The Neumann gap of a polyomino of 15 squares

· A · B C ·
· D E F · ·
G H I J K L
· M N O · ·

With ∂ψ/∂n = 0 on the boundary of these 15 unit squares, the continuum −∇² has λ₁ = 0. Bound λ₂. How good are the upper bounds from its area and moments?

Bounds are rounded outwards (lower ones down, upper ones up). Widths and ratios come from the printed bounds.

Let m be the mean of ψ on a square. Over adjacent pairs, Σ(m − m′)² ≤ ∫|∇ψ|², and the variance within the squares is at most ∫|∇ψ|²/π². Adding the variances between and within them gives 1/λ₂ ≤ 1/a + 1/π², where a is the gap of the squares' graph Laplacian.

Dropping DH, FJ, MN and NO leaves a tree. Join every pair of squares by its path. By Cauchy–Schwarz, 15/a is at most the largest total length of the paths through one link.

link | smaller side | sizes | each side's summed distances to it | total length
EI | ABCDEF | 6, 9 | 9, 14 | 6×9 + 9×9 + 6×14 = 219
IJ | JKLO | 4, 11 | 4, 21 | 4×11 + 11×4 + 4×21 = 172
EF | BCF | 3, 12 | 3, 26 | 3×12 + 12×3 + 3×26 = 150
HI | GHM | 3, 12 | 2, 24 | 3×12 + 12×2 + 3×24 = 132
BF | BC | 2, 13 | 1, 38 | 2×13 + 13×1 + 2×38 = 115
JK | KL | 2, 13 | 1, 33 | 2×13 + 13×1 + 2×33 = 105
DE | AD | 2, 13 | 1, 29 | 2×13 + 13×1 + 2×29 = 97
BC | C | 1, 14 | 0, 51 | 14 + 51 = 65
KL | L | 1, 14 | 0, 46 | 14 + 46 = 60
AD | A | 1, 14 | 0, 42 | 14 + 42 = 56
GH | G | 1, 14 | 0, 37 | 14 + 37 = 51
HM | M | 1, 14 | 0, 37 | 14 + 37 = 51
JO | O | 1, 14 | 0, 35 | 14 + 35 = 49
IN | N | 1, 14 | 0, 28 | 14 + 28 = 42

So a ≥ 5/73 and λ₂ ≥ 0.0680. The full Laplacian has the diagonal (1, 2, 1, 3, 3, 3, 1, 4, 4, 4, 2, 1, 2, 3, 2). With 0.275 taken off it, the pivots are 0.725, 1.73, 0.145, 1.35, 1.98, −0.672, 0.725, 1.53, 2.82, 5.00, 1.53, 0.069, 0.816, 0.414, 0.087. Only F's is negative, so a > 0.275 and λ₂ ≥ 0.267. From above, try a bilinear ψ with these corner values:

  · −13 −13   9  10  11   ·
  · −12  −9   4   8  11   ·
−14 −12  −7   1   8  19  23
−14 −11  −7  −1   7  19  23
  ·  −9  −7  −1   2   ·   ·

Summed from A to O, ∫|∇ψ|² = (60 + 120 + 34 + 106 + 688 + 204 + 40 + 124 + 304 + 352 + 796 + 96 + 64 + 216 + 244)/6 = 1724/3, ∫ψ² = (4998 + 2220 + 3616 + 3652 + 610 + 1092 + 5872 + 3142 + 592 + 682 + 6718 + 15924 + 2632 + 684 + 226)/36 = 13165/9 and ∫ψ = 1/4. Without its mean, ψ gives λ₂ ≤ 0.393. On triangles of diameter h, Crouzeix–Raviart elements with Liu's correction, and conforming linear ones, give these lower and upper bounds:

h | edges | lower | upper | width/upper | time
1 | 102 | 0.313 | 0.392 | 20% | 7 ms
1/2 | 384 | 0.335 | 0.366 | 8.5% | 10 ms
1/4 | 1488 | 0.344 | 0.356 | 3.4% | 30 ms
1/8 | 5856 | 0.3476 | 0.3522 | 1.3% | 0.3 s (also bounding λ₃ to λ₆)

From the picture's lower left corner, the centroid is (17/6, 19/10), the variances of x and y are 343/180 and 337/300, and their covariance is 2/15. So 4x + y, less its mean, gives λ₂ ≤ 0.521, which is 1.5 times the table's 0.3522. The disc of equal area (Szegő–Weinberger) gives 1.8412²π/15 ≤ 0.711, or 2.0 times.